Covering a molecule with small reduced density matrices: the valence electrons of arsine with its As–H2, As–H3 and As–H4 bonds stretched to 1.70 Å

Arsine (AsH₃, SMILES [AsH3]), with its As–H2, As–H3 and As–H4 bonds stretched from 1.50 to 1.70 Å. We keep 8 electrons in 7 localized RHF/def2-SVP orbitals, and freeze the other 28. Filled in the mean field: 1 = sp(As), 2 = σ(As–H3), 3 = σ(As–H2), 4 = σ(As–H4). Empty: 5 = σ*(As–H2), 6 = σ*(As–H3), 7 = σ*(As–H4).

H = Σ h_pq E_pq + ½ Σ (pq|rs)(E_pq E_rs − δ_qr E_ps), where E_pq = a_p†a_q + b_p†b_q, and a and b annihilate up and down electrons. Our bounds are for this finite model, defined by these rounded integrals, with h_pq = h_qp, (pq|rs) = (qp|rs) = (rs|pq) and all others zero. Repulsion integrals under 12 were replaced by their mean field. All energies are in millihartree.
h11 = −2793, h22 = −2743, h33 = −2743, h44 = −2743, h55 = −2300, h66 = −2300, h77 = −2300, h12 = −143, h13 = −143, h14 = −143, h15 = −107, h16 = −107, h17 = −107, h23 = −59, h24 = −59, h25 = −39, h26 = −201, h27 = −39, h34 = −59, h35 = −201, h36 = −39, h37 = −39, h45 = −39, h46 = −39, h47 = −201
(11|11) = 490, (11|22) = 299, (11|33) = 299, (11|44) = 299, (11|55) = 329, (11|66) = 329, (11|77) = 329, (22|22) = 527, (22|33) = 279, (22|44) = 279, (22|55) = 284, (22|66) = 461, (22|77) = 284, (33|33) = 527, (33|44) = 279, (33|55) = 461, (33|66) = 284, (33|77) = 284, (44|44) = 527, (44|55) = 284, (44|66) = 284, (44|77) = 461, (55|55) = 448, (55|66) = 290, (55|77) = 290, (66|66) = 448, (66|77) = 290, (77|77) = 448
(12|12) = 19, (13|13) = 19, (14|14) = 19, (15|15) = 41, (16|16) = 41, (17|17) = 41, (26|26) = 123, (35|35) = 123, (47|47) = 123, (56|56) = 13, (57|57) = 13, (67|67) = 13
(11|26) = 69, (11|35) = 69, (11|47) = 69, (11|56) = −12, (11|57) = −12, (11|67) = −12, (22|12) = 31, (22|16) = 54, (22|26) = −78, (22|35) = 41, (22|36) = 20, (22|46) = 20, (22|47) = 41, (22|56) = 14, (22|67) = 14, (33|13) = 31, (33|15) = 54, (33|25) = 20, (33|26) = 41, (33|35) = −78, (33|45) = 20, (33|47) = 41, (33|56) = 14, (33|57) = 14, (44|14) = 31, (44|17) = 54, (44|26) = 41, (44|27) = 20, (44|35) = 41, (44|37) = 20, (44|47) = −78, (44|57) = 14, (44|67) = 14, (55|13) = 16, (55|15) = 32, (55|25) = 12, (55|26) = 45, (55|35) = −66, (55|45) = 12, (55|47) = 45, (66|12) = 16, (66|16) = 32, (66|26) = −66, (66|35) = 45, (66|36) = 12, (66|46) = 12, (66|47) = 45, (77|14) = 16, (77|17) = 32, (77|26) = 45, (77|27) = 12, (77|35) = 45, (77|37) = 12, (77|47) = −66
(12|16) = 25, (13|15) = 25, (14|17) = 25, (26|35) = 15, (26|47) = 15, (35|47) = 15

We want to raise a lower bound on the energy E of the lowest singlet by treating small clusters of orbitals exactly. Which clusters should they be, and how much does it matter that they agree where they overlap? The variational 2-RDM (two-electron reduced density matrix) lower bound, or bootstrap, is a semidefinite program. Its unknowns are the one- and two-body moments (expectation values), and it minimizes ⟨H⟩ under conditions that the true state meets. The moments that it finds, the minimizer, need not be those of any state. They can be taken real, and averaged over spin rotations. We start with the sum rules ⟨N⟩ = 8, ⟨E_pq N⟩ = 8⟨E_pq⟩ and ⟨S²⟩ = 0, and with ⟨O†O⟩ ≥ 0 for every O that removes two electrons (the P condition), adds two (Q) or moves one (G). At each step we try several further conditions, and keep the cheapest that gains at least three quarters as much as the best.

For orbital 1, say, α1 = a1†a1, β1 = b1†b1, α1′ = 1 − α1, n1 = E11, m1 = 2 − n1, S1 is its spin, and s1 and d1 project on single and double occupation. A configuration lists the number of electrons in each orbital. The upper bound comes from a trial state, here the lowest singlet eigenvector, at −13206.243. Its main configurations, with their weights rounded down, are 2222000 94.1%, 2202200 1.7%, 2022020 1.7%, 2220002 1.7%, 0222200 0.08%, 0222020 0.08%. Numbers are computed in floating point unless they are called proved. Proved bounds are rounded outwards. Unproved energies and gains can be off by 1 in their last digit, as we round them so that they add up. Working uses the printed numbers, an expectation value given without working uses the unrounded moments, and a 0 may be a small number rounded.

Step 1. P, Q and G give −13209.739, which leaves a gap of 3.496. We show a few of the moments, rounded, in units of 10⁻⁴. We mostly pick ones that differ a lot from the trial state's, or that a test below depends on.
moment | meaning | trial state | minimizer
m2n5 | holes in σ(As–H3) times electrons in σ*(As–H2) | 21 | 530
m3n6 | holes in σ(As–H2) times electrons in σ*(As–H3) | 21 | 530
n5n6 | electrons in σ*(As–H2) times electrons in σ*(As–H3) | 21 | 592
n5n7 | electrons in σ*(As–H2) times electrons in σ*(As–H4) | 21 | 592
n6n7 | electrons in σ*(As–H3) times electrons in σ*(As–H4) | 21 | 592
E51² | a pair from sp(As) to σ*(As–H2) | −602 | −880
E61² | a pair from sp(As) to σ*(As–H3) | −602 | −880
Against the trial state, the minimizer changes the terms of H that move no electrons by +6.99. Among the others, it saves most on moving a pair from sp(As) to σ*(As–H2) (−1.14), then a pair from sp(As) to σ*(As–H3) (−1.14), then a pair from sp(As) to σ*(As–H4) (−1.14).
With K = n5 + n6 + n7 electrons excited, ⟨K(K − 1)⟩/⟨K⟩ would be 1 for double excitations alone. It is 1.08 in the trial state and 3.57 in the minimizer, whose excitations come in larger bunches.

Erdahl's T1 condition is ⟨O†O + OO†⟩ ≥ 0 for any sum O of products of three annihilators. The three-body terms cancel. T2 is like T1, but for products of a creator followed by two annihilators. The negative eigenvalues of the whole T1 matrix, over spin orbitals, add up to −3140 in those units, with most weight on products of the orbitals 255 (4%), 277 (4%), 366 (4%) and 377 (4%). Those of T2 add up to −17914, led by 5†36 (3%), 5†37 (3%), 6†25 (3%) and 6†27 (3%).

To find the numbered tests, we scan thousands of simple inequalities at the minimizer, and pick a few that it breaks, favouring short ones with a large estimated gain.

(1) This tests the amplitude for moving a pair from σ(As–H2) to σ*(As–H2) with the T2 operators u = b5†a3a6 and v = b3†a5a6, writing (u,v) for ⟨u†v + vu†⟩.
(u,u) = ⟨α3β5′α6 + α3′β5α6′⟩ = ⟨½ n6 + ¼ m3n5 − ¼ m3n6 − ¼ n5n6 + ⅓ S3·S5 + ⅓ S3·S6 + ⅓ S5·S6⟩ = ½(453) + ¼(798) − ¼(530) − ¼(592) + ⅓(−5) + ⅓(−6) + ⅓(1) ≈ 142
(v,v) = ⟨β3′α5α6 + β3α5′α6′⟩ = ⟨1 − ½ m3 − ½ n5 − ½ n6 + ¼ m3n5 + ¼ m3n6 + ¼ n5n6 + ⅓ S3·S5 + ⅓ S3·S6 + ⅓ S5·S6⟩ = 10000 − ½(406) − ½(453) − ½(453) + ¼(798) + ¼(530) + ¼(592) + ⅓(−5) + ⅓(−6) + ⅓(1) ≈ 9821
(u,v) = ⟨−a5†b5†b3a3⟩ = ⟨−½ E53²⟩ = −½(−2705) = 1352.5
For O = 7u − v, (O,O) = 49(142) + 9821 − 14(1352.5) = −2156, which is impossible. The trial state gives 9273.

We can ask that a few orbitals have a positive reduced density matrix, with only the electron numbers and spins that the other orbitals can complete. Its higher moments are new unknowns, shared with any other condition on those orbitals.
A condition's cost is its number of Lagrange multipliers: one for an equation or inequality, and r(r + 1)/2 for each spin block with r rows, which makes 3724 for P, Q and G. Its least eigenvalue is that of its matrix at the current minimizer, in the moments' units, with a row for each distinct product of operators. Its gain is the rise in the bound when we add it and solve again. A density matrix has a row for each allowed state. Higher moments are chosen to make the least eigenvalue as large as possible, even where kept conditions share them.
We rank the small sets of orbitals by an estimate of their gain, and try the leading ones and a few others.
condition | cost | least eigenvalue | gain
density matrix of {2,3,5} | 105 | −8.0 | 0.197
density matrix of {2,4,5} | 105 | −1.1 | 0.003
density matrix of {2,5,6} | 105 | −9.4 | 0.293
density matrix of {3,5,6} | 105 | −9.4 | 0.293
We keep the density matrix of {2,5,6}, and the gap falls to 3.203.

T2′ extends T2 by letting each of its two squares add its own single annihilators, on any of the same orbitals, to O. Braces limit O to some orbitals. Doublet or quartet limits O to that spin. Occupation probabilities are only the diagonal of a density matrix: each pattern of up and down electrons on the orbitals gets a nonnegative probability. Three-positivity is ⟨O†O⟩ ≥ 0 for every O with terms of degree one and three, with the three-body moments as new unknowns.
How much of that density matrix was needed? Each of these follows from it, and is tried in its place.
condition | cost | least eigenvalue | gain | part of its gain
occupation probabilities of {2,5,6} | 36 | 0.13 | 0.000 | 0%
T1 on {2,5,6} | 37 | −41 | 0.028 | 10%
quartet T2 on {2,5,6} | 45 | −51 | 0.079 | 27%
density matrices of {2,5}, {2,6} and {5,6} | 45 | −1.7 | 0.006 | 2%
T2′ on {2,5,6} | 606 | −138 | 0.196 | 67%
T1 on {2,5,6} plus T2′ on {2,5,6} | 643 | – | 0.196 | 67%
three-positivity on {2,5,6} | 1094 | −85 | 0.282 | 96%

Step 2.
moment | meaning | trial state | minimizer
m2n7 | holes in σ(As–H3) times electrons in σ*(As–H4) | 21 | 526
n5n7 | electrons in σ*(As–H2) times electrons in σ*(As–H4) | 21 | 576
n6n7 | electrons in σ*(As–H3) times electrons in σ*(As–H4) | 21 | 591
E61² | a pair from sp(As) to σ*(As–H3) | −602 | −872
E71² | a pair from sp(As) to σ*(As–H4) | −602 | −877
⟨K(K − 1)⟩/⟨K⟩ is 2.89, against 1.08 in the trial state.

(2) An odd number of electrons in σ*(As–H2), σ*(As–H3) and σ*(As–H4) leaves a net spin. With Y = n5 + n6 − n7 − 1 and T = S5 + S6 + S7, Y + 2Tz is odd, so its square is at least 1, and averaging over rotations gives 3Y² + 4T² ≥ 3.
⟨Y²⟩ = ⟨1 − n5 − n6 + 3 n7 + 2 d5 + 2 d6 + 2 d7 + 2 n5n6 − 2 n5n7 − 2 n6n7⟩ = 10000 − 446 − 451 + 3(456) + 2(213) + 2(214) + 2(219) + 2(139) − 2(576) − 2(591) = 9707
⟨T²⟩ = ⟨¾ s5 + ¾ s6 + ¾ s7 + 2 S5·S6 + 2 S5·S7 + 2 S6·S7⟩ = ¾(19) + ¾(23) + ¾(18) + 2(−4) + 2(0) + 2(1) = 39
⟨3Y² + 4T² − 3⟩ = 3(9707) + 4(39) − 30000 = −723, which is impossible. The trial state gives 4652.

An independent density matrix keeps its higher moments to itself, which matters only if it has two or more orbitals in common with another.
condition | cost | least eigenvalue | gain if independent | gain
density matrix of {1,2,3} | 105 | −1.5 | – | 0.060
density matrix of {1,4,7} | 105 | −2.1 | – | 0.279
density matrix of {2,3,5} | 105 | −0.17 | 0.004 | 0.015
density matrix of {2,6,7} | 105 | −9.2 | 0.296 | 0.296
density matrix of {3,5,6} | 105 | −0.72 | 0.045 | 0.049
density matrix of {3,5,7} | 105 | −8.9 | – | 0.287
density matrix of {5,6,7} | 105 | −3.0 | 0.120 | 0.136
We keep the density matrix of {2,6,7}, and the gap falls to 2.907.

Step 3.
moment | meaning | trial state | minimizer
m3n7 | holes in σ(As–H2) times electrons in σ*(As–H4) | 21 | 512
n5n7 | electrons in σ*(As–H2) times electrons in σ*(As–H4) | 21 | 580
E75 | an electron from σ*(As–H2) to σ*(As–H4) | −12 | −43
E51² | a pair from sp(As) to σ*(As–H2) | −602 | −861
E61² | a pair from sp(As) to σ*(As–H3) | −602 | −866
⟨K(K − 1)⟩/⟨K⟩ is 2.27, against 1.08 in the trial state.

The negative eigenvalues of T1 add up to −2024, led by 377 (6%), 455 (6%), 345 (5%) and 347 (5%). Those of T2 add up to −10967, led by 5†37 (4%), 7†45 (4%), 3†45 (4%) and 4†37 (4%).

(3) This tests the amplitude for moving an electron from σ*(As–H2) to σ*(As–H4) with the T2 operators u = b7†a3a5 and v = b7†a3a7.
(u,u) = ⟨α3α5β7′ + α3′α5′β7⟩ = ⟨½ n5 − ¼ m3n5 + ¼ m3n7 − ¼ n5n7 + ⅓ S3·S5 + ⅓ S3·S7 + ⅓ S5·S7⟩ = ½(447) − ¼(790) + ¼(512) − ¼(580) + ⅓(−4) + ⅓(−4) + ⅓(−1) = 6
(v,v) = ⟨α3α7β7′ + α3′α7′β7⟩ = ⟨½ n7 − d7 + ⅔ S3·S7⟩ = ½(447) − 214 + ⅔(−4) ≈ 6.8
(u,v) = ⟨a7†a5 − a7†a5α3′ − a7†a5β7⟩ = ⟨½ E75 − ½ E75n7 − ⅙ E75m3 − ⅙ E73E35⟩ = ½(−43) − ½(−3) − ⅙(6) − ⅙(−11) ≈ −19.2
For O = u + v, (O,O) = 6 + 6.8 + 2(−19.2) = −25.6, which is impossible. The trial state gives 16.4.

condition | cost | least eigenvalue | gain if independent | gain
density matrix of {1,2,6} | 105 | −1.5 | 0.284 | 0.304
density matrix of {1,3,5} | 105 | −2.1 | – | 0.298
density matrix of {1,4,7} | 105 | −2.1 | – | 0.298
density matrix of {2,3,7} | 105 | −1.1 | 0.001 | 0.006
density matrix of {3,5,7} | 105 | −9.0 | – | 0.347
density matrix of {4,5,7} | 105 | −9.0 | – | 0.347
We keep the density matrix of {3,5,7}, and the gap falls to 2.560.

Step 4.
moment | meaning | trial state | minimizer
n5n6 | electrons in σ*(As–H2) times electrons in σ*(As–H3) | 21 | 172
n6n7 | electrons in σ*(As–H3) times electrons in σ*(As–H4) | 21 | 159
E65 | an electron from σ*(As–H2) to σ*(As–H3) | −12 | −42
E51² | a pair from sp(As) to σ*(As–H2) | −602 | −854
E61² | a pair from sp(As) to σ*(As–H3) | −602 | −858
Against the trial state, the minimizer changes the terms of H that move no electrons by +6.29. Among the others, it saves most on moving a pair from sp(As) to σ*(As–H3) (−1.05), then a pair from sp(As) to σ*(As–H2) (−1.03), then a pair from sp(As) to σ*(As–H4) (−0.99).
⟨K(K − 1)⟩/⟨K⟩ is 1.67, against 1.08 in the trial state.

(4) This tests the amplitude for moving an electron from σ*(As–H2) to σ*(As–H3) with the T2 operators u = b5†a3a5, v = b6†a3a5 and w = b6†a3a6.
(u,u) = ⟨α3α5β5′ + α3′α5′β5⟩ = ⟨½ n5 − d5 + ⅔ S3·S5⟩ = ½(443) − 211 + ⅔(−4) ≈ 7.8
(v,v) = ⟨α3α5β6′ + α3′α5′β6⟩ = ⟨½ n5 − ¼ m3n5 + ¼ m3n6 − ¼ n5n6 + ⅓ S3·S5 + ⅓ S3·S6 + ⅓ S5·S6⟩ = ½(443) − ¼(781) + ¼(123) − ¼(172) + ⅓(−4) + ⅓(−7) + ⅓(−2) ≈ 9.7
(w,w) = ⟨α3α6β6′ + α3′α6′β6⟩ = ⟨½ n6 − d6 + ⅔ S3·S6⟩ = ½(450) − 212 + ⅔(−7) ≈ 8.3
(u,v) = ⟨b6†b5α3′ − b6†b5α5⟩ = ⟨−½ n5E65 + ⅓ E65m3 − ⅙ E63E35⟩ = −½(−23) + ⅓(0) − ⅙(−10) ≈ 13.2
(u,w) = ⟨−a5†b6†b5a6⟩ = ⟨⅔ S5·S6⟩ = ⅔(−2) ≈ −1.3
(v,w) = ⟨a6†a5 − a6†a5α3′ − a6†a5β6⟩ = ⟨½ E65 − ½ E65n6 − ⅙ E65m3 − ⅙ E63E35⟩ = ½(−42) − ½(−4) − ⅙(0) − ⅙(−10) ≈ −17.3
For O = u − v − w, (O,O) = 7.8 + 9.7 + 8.3 − 2(13.2) − 2(−1.3) + 2(−17.3) ≈ −33, which is impossible. The trial state gives 15.1.

condition | cost | least eigenvalue | gain if independent | gain
density matrix of {1,2,6} | 105 | −1.4 | 0.260 | 0.281
density matrix of {1,3,5} | 105 | −1.6 | 0.268 | 0.282
density matrix of {1,4,7} | 105 | −1.9 | – | 0.303
density matrix of {3,5,6} | 105 | −1.2 | 0.067 | 0.088
density matrix of {4,5,6} | 105 | −1.6 | 0.007 | 0.011
density matrix of {4,5,7} | 105 | −0.88 | 0.043 | 0.053
The last addition has cut the gain of the density matrix of {4,5,7} from 0.347 to 0.053. We keep the density matrix of {1,4,7}, and the gap falls to 2.257.

Step 5.
moment | meaning | trial state | minimizer
n5n6 | electrons in σ*(As–H2) times electrons in σ*(As–H3) | 21 | 163
n5n7 | electrons in σ*(As–H2) times electrons in σ*(As–H4) | 21 | 124
n6n7 | electrons in σ*(As–H3) times electrons in σ*(As–H4) | 21 | 129
E75 | an electron from σ*(As–H2) to σ*(As–H4) | −12 | −45
E61² | a pair from sp(As) to σ*(As–H3) | −602 | −824
⟨K(K − 1)⟩/⟨K⟩ is 1.58, against 1.08 in the trial state.

The negative eigenvalues of T1 add up to −1187, led by 236 (8%), 235 (7%), 246 (6%) and 157 (6%). Those of T2 add up to −5189, led by 1†23 (3%), 3†15 (2%), 6†35 (2%) and 5†26 (2%).

(5) This tests the amplitude for moving an electron from σ*(As–H2) to σ*(As–H4) with the T2 operators u = b5†a4a5, v = b5†a4a7 and w = b7†a4a7.
(u,u) = ⟨α4α5β5′ + α4′α5′β5⟩ = ⟨½ n5 − d5 + ⅔ S4·S5⟩ = ½(435) − 208 + ⅔(−5) ≈ 6.2
(v,v) = ⟨α4β5′α7 + α4′β5α7′⟩ = ⟨½ n7 + ¼ m4n5 − ¼ m4n7 − ¼ n5n7 + ⅓ S4·S5 + ⅓ S4·S7 + ⅓ S5·S7⟩ = ½(443) + ¼(88) − ¼(773) − ¼(124) + ⅓(−5) + ⅓(−6) + ⅓(−3) ≈ 14.6
(w,w) = ⟨α4α7β7′ + α4′α7′β7⟩ = ⟨½ n7 − d7 + ⅔ S4·S7⟩ = ½(443) − 211 + ⅔(−6) = 6.5
(u,v) = ⟨a7†a5 − a7†a5α4′ − a7†a5β5⟩ = ⟨½ E75 − ½ n5E75 − ⅙ E75m4 − ⅙ E74E45⟩ = ½(−45) − ½(−8) − ⅙(0) − ⅙(−9) = −17
(u,w) = ⟨−a5†b7†b5a7⟩ = ⟨⅔ S5·S7⟩ = ⅔(−3) = −2
(v,w) = ⟨b7†b5α4′ − b7†b5α7⟩ = ⟨−½ E75n7 + ⅓ E75m4 − ⅙ E74E45⟩ = −½(−25) + ⅓(0) − ⅙(−9) = 14
For O = u + v − w, (O,O) = 6.2 + 14.6 + 6.5 + 2(−17) − 2(−2) − 2(14) ≈ −31, which is impossible. The trial state gives 15.1.

condition | cost | least eigenvalue | gain if independent | gain
density matrix of {1,2,6} | 105 | −1.7 | 0.297 | 0.328
density matrix of {1,3,5} | 105 | −1.9 | 0.309 | 0.336
density matrix of {2,3,5} | 105 | −0.05 | 0.000 | 0.015
density matrix of {4,5,7} | 105 | −1.0 | 0.053 | 0.078
We keep the density matrix of {1,3,5}, and the gap falls to 1.921.

These five additions cost 525. Leaving out each addition in turn would lose 0.320, 0.337, 0.318, 0.357 and 0.336. For comparison, P, Q and G would leave 1.137 with the density matrices of all triples at a cost of 3675, or 0.927 with all of T1 at a cost of 6958, or 0.025 with all of T2′ at a cost of 74781.

For the conditions that we kept, the Lagrange multipliers write H as a constant plus terms with nonnegative expectation values (a sum-of-squares certificate, too long to print). Rounding them and the trial state, checking in exact arithmetic and rounding the result outwards proves −13208.164 ≤ E ≤ −13206.242.
Evaluating the certificate in the trial state shows where the remaining gap is, rounded so as to add up: 0.190 in P, 0.346 in Q, 0.884 in G, 0.130 in the density matrix of {2,5,6}, 0.101 in the density matrix of {2,6,7}, 0.086 in the density matrix of {3,5,7}, 0.104 in the density matrix of {1,4,7} and 0.080 in the density matrix of {1,3,5}.